Laser alignment of AuOH at 500 GW/cm²

Treat AuOH as a rigid rotor with polarizabilities 7.17, 4.95 and 4.96 Å³ along its principal axes of inertia a, b and c (B3LYP/def2-TZVPPD), in a linearly polarized, nonresonant laser. With no angular momentum about the polarization, a state is a function of the polarization's direction n = (x, y, z) in that frame. In GHz, with L = −i n×∇ on the unit sphere, rounded rotational constants, a coupling of 0.3163 per Å³·GW/cm² and an isotropic shift dropped,

H = 622.4 L_x² + 8.192 L_y² + 8.085 L_z² − 351x² − 2z².

Ignoring nuclear spin, bound the ground level E, the distance δ to the lowest level that is odd under n → −n, and the alignment ⟨x²⟩. All claims are about this model, not about experiment.

Bounds, including derived ones, are rounded outwards (lower ones down, upper ones up). Percentages come from the printed numbers.

Write X = x², Y = y² and Z = z², so that X + Y + Z = 1. Since ‖(iL_x − w·yz)ψ‖² ≥ 0, L_x² ≥ w(Z − Y) − w²YZ for any real w, and cyclically for the other axes. The choices w = (0.0044, 6, −6.0044) give

622.4 L_x² ≥ 2.73856(Z − Y) − 0.012049664YZ,
8.192 L_y² ≥ 49.152(X − Z) − 294.912ZX,
8.085 L_z² ≥ −48.545574(Y − X) − 291.4870445256XY,

so H ≥ U ≈ −253.302X − 51.284Y − 48.413Z − 0.012YZ − 294.912ZX − 291.487XY. A quadratic on a triangle is lowest at a corner, or at a stationary point of an edge or of the inside. The corners give −253.302, −51.284 and −48.413, and the stationary points −260.172 at (0.847, 0, 0.153) and −260.168 at (0.847, 0.153, 0). Hence E ≥ −260.18, where the potential alone gives −351.

The table shows what each square is worth, with the other w's optimized again. If the w's add to zero, U is the local energy of the exponential of a quadratic form, as in Barta's method. Slack is the distance to the best upper bound below, −252.77804553, relative to the zero-point energy 98.2.

choice | bound | slack
all three free | −260.18 | 7.5%
sum zero: (0.0044, 6, −6.0044) | −260.18 | 7.5%
without 622.4 L_x² | −260.21 | 7.6%
without 8.192 L_y² | −285.4 | 33%
without 8.085 L_z² | −285.0 | 33%

Here the third free parameter gains almost nothing over Barta's form.

From above, |x|⁵ has ⟨x²⟩ = 11/13 and energy 16.277·25/9 − 351·11/13 − 2/13, so E ≤ −251.93, too high by 0.86% of the zero-point energy. To converge, keep the spherical harmonics of one parity up to degree J (Ritz's upper bound), and among the rest replace the potential by −351. That lowers H and leaves only degree J + 2 coupled, while higher degrees lie above 8.085(J + 4)(J + 5) − 351.

J (even, odd) | E | odd level | δ | time
0, 1 | [−350, −117] | [−321, −194] | [−204, 156] | 9 ms
2, 3 | [−285, −231] | [−261, −246] | [−30, 39] | 10 ms
4, 5 | [−254.1, −251.0] | [−252.93, −252.42] | [−2.0, 1.7] | 10 ms
6, 7 | [−252.797, −252.726] | [−252.7608, −252.7527] | [−0.035, 0.045] | 20 ms
8, 9 | [−252.77819, −252.77740] | [−252.759078, −252.759014] | [0.01832, 0.01918] | 30 ms
10, 11 | [−252.7780462, −252.7780417] | [−252.75906831, −252.75906798] | [0.0189733, 0.0189783] | 40 ms
12, 13 | [−252.77804563, −252.77804553] | [−252.75906829, −252.75906820] | [0.0189772, 0.0189775] | 60 ms

This passes the three squares at J = 4. Without the laser δ would be 16.277, so it is now 0.0012 of that. E is concave in the coefficient 351 of −x², with slope −⟨x²⟩. It is at least −249.393 at 347 and −256.1667 at 355, and at most −252.778 midway. So (−249.393 + 252.778)/4 ≤ ⟨x²⟩ ≤ (−252.778 + 256.1667)/4, and the a axis of AuOH has 0.84625 ≤ ⟨x²⟩ ≤ 0.84718. The last Ritz state has means (0.847, 0.077, 0.077) for (X, Y, Z), uncertified.

Gaps and ratios use the printed bounds unless stated. Intermediate decimals and uncertified values are each rounded from full precision.